Classical Heisenberg spins on the lattice of A15 chains, with J₁, J₂ and J₃

The infinite lattice of A15 chains has sites (0,2,−1), (2,−1,0), (2,1,0), (0,2,1), (−1,0,2), (1,0,2), repeated with periods (4,0,0), (0,4,0) and (0,0,4), with metric R² = x² + y² + z². Each site has a classical unit vector S in three dimensions, and H = Σ J Sᵢ·Sⱼ, counting each pair once, with couplings labelled by symmetry class.

class | R² | example | pairs per site
1 | 4 | (2,−1,0) to (2,1,0) | 1
2 | 6 | (2,1,0) to (0,2,1) | 4
3 | 14 | (−2,1,0) to (1,0,2) | 8

Bound the ground-state energy per site, E₀, for (J₁, J₂, J₃) = (5, 3, 1), (3, 3, 2), (6, 3, 1) and (6, 1, 1).

Decimal bounds are rounded outwards (lower ones down, upper ones up). The field that saturates the spins is rounded up, and gaps come from the printed bounds.

The Luttinger–Tisza method relaxes |S| = 1 on every site to ⟨|S|²⟩ = 1 on average. The energy is then a quadratic form in Fourier modes, so E₀ ≥ min λ(k), where λ is the lowest eigenvalue of Λ = ½ Σ J e^(ik·r), summed over the separations r from one sublattice to another. Here k·r = ux + vy + wz, and the sublattices are those of (0,2,1), (1,0,2), (2,1,0), (0,2,−1), (2,−1,0) and (−1,0,2). The nonzero upper entries are
Λ₁₂ = (1/2)J₂(e^(i(u+2v+w)) + e^(i(u−2v+w))) + (1/2)J₃(e^(i(u+2v−3w)) + e^(i(u−2v−3w)) + e^(i(−3u+2v+w)) + e^(i(−3u−2v+w)))
Λ₁₃ = (1/2)J₂(e^(i(2u−v−w)) + e^(i(−2u−v−w))) + (1/2)J₃(e^(i(2u+3v−w)) + e^(i(2u−v+3w)) + e^(i(−2u+3v−w)) + e^(i(−2u−v+3w)))
Λ₁₄ = J₁ cos 2w
Λ₁₅ = Λ₃₄ = (1/2)J₂(e^(i(2u+v−w)) + e^(i(−2u+v−w))) + (1/2)J₃(e^(i(2u+v+3w)) + e^(i(2u−3v−w)) + e^(i(−2u+v+3w)) + e^(i(−2u−3v−w)))
Λ₁₆ = Λ₂₄ = (1/2)J₂(e^(i(−u+2v+w)) + e^(i(−u−2v+w))) + (1/2)J₃(e^(i(3u+2v+w)) + e^(i(3u−2v+w)) + e^(i(−u+2v−3w)) + e^(i(−u−2v−3w)))
Λ₂₃ = Λ₅₆ = (1/2)J₂(e^(i(u+v+2w)) + e^(i(u+v−2w))) + (1/2)J₃(e^(i(u−3v+2w)) + e^(i(u−3v−2w)) + e^(i(−3u+v+2w)) + e^(i(−3u+v−2w)))
Λ₂₅ = Λ₃₆ = (1/2)J₂(e^(i(u−v+2w)) + e^(i(u−v−2w))) + (1/2)J₃(e^(i(u+3v+2w)) + e^(i(u+3v−2w)) + e^(i(−3u−v+2w)) + e^(i(−3u−v−2w)))
Λ₂₆ = J₁ cos 2u
Λ₃₅ = J₁ cos 2v
Λ₄₅ = (1/2)J₂(e^(i(2u+v+w)) + e^(i(−2u+v+w))) + (1/2)J₃(e^(i(2u+v−3w)) + e^(i(2u−3v+w)) + e^(i(−2u+v−3w)) + e^(i(−2u−3v+w)))
Λ₄₆ = (1/2)J₂(e^(i(−u+2v−w)) + e^(i(−u−2v−w))) + (1/2)J₃(e^(i(3u+2v−w)) + e^(i(3u−2v−w)) + e^(i(−u+2v+3w)) + e^(i(−u−2v+3w)))

Symmetric points of the zone, with some exact eigenvalues, are:
k₁ = (0°, 0°, 0°): J₁ − 2J₂ − 4J₃ (×2), −J₁ (×3), J₁ + 4J₂ + 8J₃
k₂ = (45°, 0°, 0°): −J₁ (×2), and four more
k₃ = (45°, 45°, 0°): 2J₂ − 4J₃, −J₁, 0 (×2), J₁, 4J₃ − 2J₂
k₄ = (45°, 45°, 45°): 0 (×6)

For (5, 3, 1), in terms of each class's mean C = ⟨Sᵢ·Sⱼ⟩, the energy per site is E = 5C₁ + 12C₂ + 8C₃ ≥ −25. A squared sum of the spins a, b, c, … of a cluster is never negative, and averaging it over the cluster's symmetry images constrains these means. Brackets give the classes of its pairs. Elaborate squares can do better than simple ones, but are listed only where they match the best bound from λ.
On the 5-site cluster a (2,−1,0), b (2,1,0), c (0,2,1), d (1,0,2), e (3,0,2) [ab, de in class 1; ad, ae, bc, bd, be, cd in 2; ac, ce in 3], L₁ = ⟨|a + b + c + d + e|²⟩ = 5 + 4C₁ + 12C₂ + 4C₃ ≥ 0.
On the 6-site cluster a (0,2,−1), b (2,−1,0), c (2,1,0), d (0,2,1), e (−1,0,2), f (1,0,2) [ad, bc, ef in 1; ac, bf, cd, cf, de, df in 2; ab, ae, af, bd, be, ce in 3], ⟨|a + b + c + d + e + f|²⟩ = 6 + 6C₁ + 12C₂ + 12C₃, so L₂ = 1 + C₁ + 2C₂ + 2C₃ ≥ 0. So E + 11/2 = (1/2)L₁ + 3L₂ ≥ 0.
In floating point, λ = −5, −5, −5, 0 at the symmetric points. The least found is −5.2120, at k = (8.1°, 8.1°, 0°). A grid of N steps along each reciprocal period misses at most B(2π/N)²/8, where B sums bounds on Λ's second derivatives in those phases. With B = 27/2, the grids N = 8, 64, 8192 (refined only where needed, in interval arithmetic) have the least λ = −5.1863, −5.2116, −5.21198, and so prove E₀ ≥ −6.3, −5.228, −5.2120, in 8 s. The eigenvector there would need |S|² in about the ratio 0.43 : 1 : 1 : 0.43 : 1 : 1 on the sublattices.
Coplanar spins at azimuth k·r + φ on the site at r (one φ for each sublattice), with k = (0°, −7°, 7°), φ = (0°, 78.5°, 0°, −132.3°, −132.3°, 149.2°), all at polar angle 90° (as whenever none is given), have C = (−0.32518, −0.24254, −0.08025) and E ≤ −5.1783. So −5.2120 ≤ E₀ ≤ −5.1783. Relative to the size of the upper bound, the gaps were 383% (bonds), 6.2% (squares) and 0.65% (Luttinger–Tisza). The lower bound used only ⟨|S|²⟩ = 1, so it holds for every mode. The uniform mode has eigenvalue 25, so at magnetization M, E ≥ −5.2120 + 30.212M², and a field h ≥ 60.43, which adds −hM, saturates the spins.

For (3, 3, 2), E = 3C₁ + 12C₂ + 16C₃ ≥ −31.
On a (0,2,−1), b (2,−1,0), c (2,1,0), d (0,2,1), e (−1,0,2) [ad, bc in 1; ac, cd, de in 2; ab, ae, bd, be, ce in 3], ⟨|a + b + c + d + 2e|²⟩ = 8 + 4C₁ + 8C₂ + 16C₃, so L₃ = 2 + C₁ + 2C₂ + 4C₃ ≥ 0. So E + 11 = 4L₂ + 2L₃ + 3(1 − C₁) ≥ 0.
Here λ = −11, −4.6847, −3, 0 at the symmetric points. The least found is −11, at k₁.
Coplanar spins with k = (0°, 0°, 0°), φ = (0°, 120°, −120°, 0°, −120°, 120°) have C = (1, −1/2, −1/2) and E = −11. So E₀ = −11. The gaps were 182% (bonds) and 0 (squares).

For (6, 3, 1), E = 6C₁ + 12C₂ + 8C₃ ≥ −26.
On the tetrahedron a (2,−1,0), b (2,1,0), c (1,0,2), d (3,0,2) [ab, cd in 1; ac, ad, bc, bd in 2], ⟨|a + b + c + d|²⟩ = 4 + 4C₁ + 8C₂, so L₄ = 1 + C₁ + 2C₂ ≥ 0. So E + 6 = 4L₂ + 2L₄ ≥ 0.
Here λ = −6, −6, −6, 0 at the symmetric points. The least found is −6, at k₁, k₂ and k₃.
Collinear spins with k = (0°, 0°, 0°), φ = (0°, 0°, 0°, 180°, 180°, 180°) have C = (−1, 0, 0) and E = −6. So E₀ = −6. The gaps were 333% (bonds) and 0 (squares).

For (6, 1, 1), E = 6C₁ + 4C₂ + 8C₃ ≥ −18.
On the sites of L₄, ⟨|c + d − a − b|²⟩ = 4 + 4C₁ − 8C₂, so L₅ = 1 + C₁ − 2C₂ ≥ 0. So E + 6 = 4L₂ + 2L₅ ≥ 0.
Here λ = −6, −6, −6, 0 at the symmetric points. The least found is −6, at k₁, k₂ and k₃.
Collinear spins with k = (0°, 0°, 0°), φ = (0°, 0°, 0°, 180°, 180°, 180°) have C = (−1, 0, 0) and E = −6. So E₀ = −6. The gaps were 200% (bonds) and 0 (squares).